A stack of four layers of electrons

Fermions with the Coulomb interaction fill parallel planes, each with density 1/(πr_s²) and a neutralizing background in that plane, with no tunnelling. In Hartree units, we bound the ground-state energy per particle, ε, for d = 0.5, 1 and 2.

Layer | Height z | Charge | r_s | Flavours | Principal masses
1 | 0 | −1 | 0.6 | 2 | 1, 4
2 | d | −1 | 1 | 4 | 2, 4
3 | 2d | −1 | 1 | 2 | 2
4 | 3d | −1 | 0.6 | 2 | 0.5

Bounds on ε are rounded outwards (lower ones down, upper ones up). Gaps and the trial's gain come from the printed numbers.

A layer with ν flavours has kinetic energy at least t = 1/(ν m r_s²), and its Fermi sea has the exchange energy −8/(3π√ν r_s), with m the masses' geometric mean and exchange reduced by the ellipse. From above, each layer is independently a sea, a polarized sea or a crystal (a polarized determinant of Gaussians on a triangular lattice). Let x be its share of the particles.

Layer | Share x | t | Exchange | Best state | Kinetic | Potential
1 | 25/68 | 0.6944 | −0.971 | sea | 0.6944 | −0.9711
2 | 9/68 | 0.0884 | −0.421 | polarized | 0.3536 | −0.8425
3 | 9/68 | 0.2500 | −0.600 | sea | 0.2500 | −0.6002
4 | 25/68 | 2.7778 | −1.00 | sea | 2.7778 | −1.0004
So Σxt = 1.3213 and ε ≤ 0.441.

From below (Onsager, Lieb–Narnhofer), smear each charge of layer i, and its background, over a ball of radius Rᵢ, and let zᵢⱼ be the layers' distances. By Newton's theorem that can only lower repulsion. The smeared energy is positive, once the self-energies 3x/(5R) are added. A sheet's potential is −2πn|z|, so unsmearing the backgrounds costs xᵢ⟨|zᵢⱼ + h − h′| − zᵢⱼ⟩/r_s,j² for each ordered pair of layers, h and h′ being heights in their balls. Within a layer that's 18xR/(35r_s²). For hollow shells 3/5 and 18/35 become 1/2 and 2/3.

d = 0.5 | 1 | 2 | 3 | 4
R | 0.6 | 0.64 | 0.64 | 0.6
R/r_s | 1.0 | 0.64 | 0.64 | 1.0
self-energy | 0.3676 | 0.1241 | 0.1241 | 0.3676
own background | 0.3151 | 0.0436 | 0.0436 | 0.3151
The overlap 1–2 (0.6 + 0.64 > 0.5) costs 0.0264, 3–4 (0.64 + 0.6 > 0.5) costs 0.0264, 2–3 (0.64 + 0.64 > 0.5) costs 0.0107, 1–3 (0.6 + 0.64 > 1) costs 0.0001 and 2–4 (0.64 + 0.6 > 1) costs 0.0001. So ε ≥ 1.3213 − 0.9834 − 0.7174 − 0.0637, which certifies −0.444.

d = 1 | 1 | 2 | 3 | 4
R | 0.64 | 0.89 | 0.89 | 0.64
R/r_s | 1.1 | 0.89 | 0.89 | 1.1
self-energy | 0.3447 | 0.0892 | 0.0892 | 0.3447
own background | 0.3361 | 0.0606 | 0.0606 | 0.3361
The overlap 2–3 (0.89 + 0.89 > 1) costs 0.0033, 1–2 (0.64 + 0.89 > 1) costs 0.0028 and 3–4 (0.89 + 0.64 > 1) costs 0.0028. So ε ≥ 1.3213 − 0.8678 − 0.7934 − 0.0089, which certifies −0.349.

d = 2 | 1 | 2 | 3 | 4
R | 0.65 | 1.08 | 1.08 | 0.65
R/r_s | 1.1 | 1.1 | 1.1 | 1.1
self-energy | 0.3394 | 0.0735 | 0.0735 | 0.3394
own background | 0.3414 | 0.0735 | 0.0735 | 0.3414
The overlap 2–3 costs less than 0.0001. So ε ≥ 1.3213 − 0.8258 − 0.8298 − 0.0001, which certifies −0.335.

ε ≥ | d = 0.5 | d = 1 | d = 2
equal shells | −0.520 (R = 0.49) | −0.434 (R = 0.56) | −0.433 (R = 0.57)
unequal shells | −0.519 | −0.413 | −0.400
unequal balls | −0.444 | −0.349 | −0.335
best gap/0.880, the trial's gain over Σxt | 101% | 90% | 88%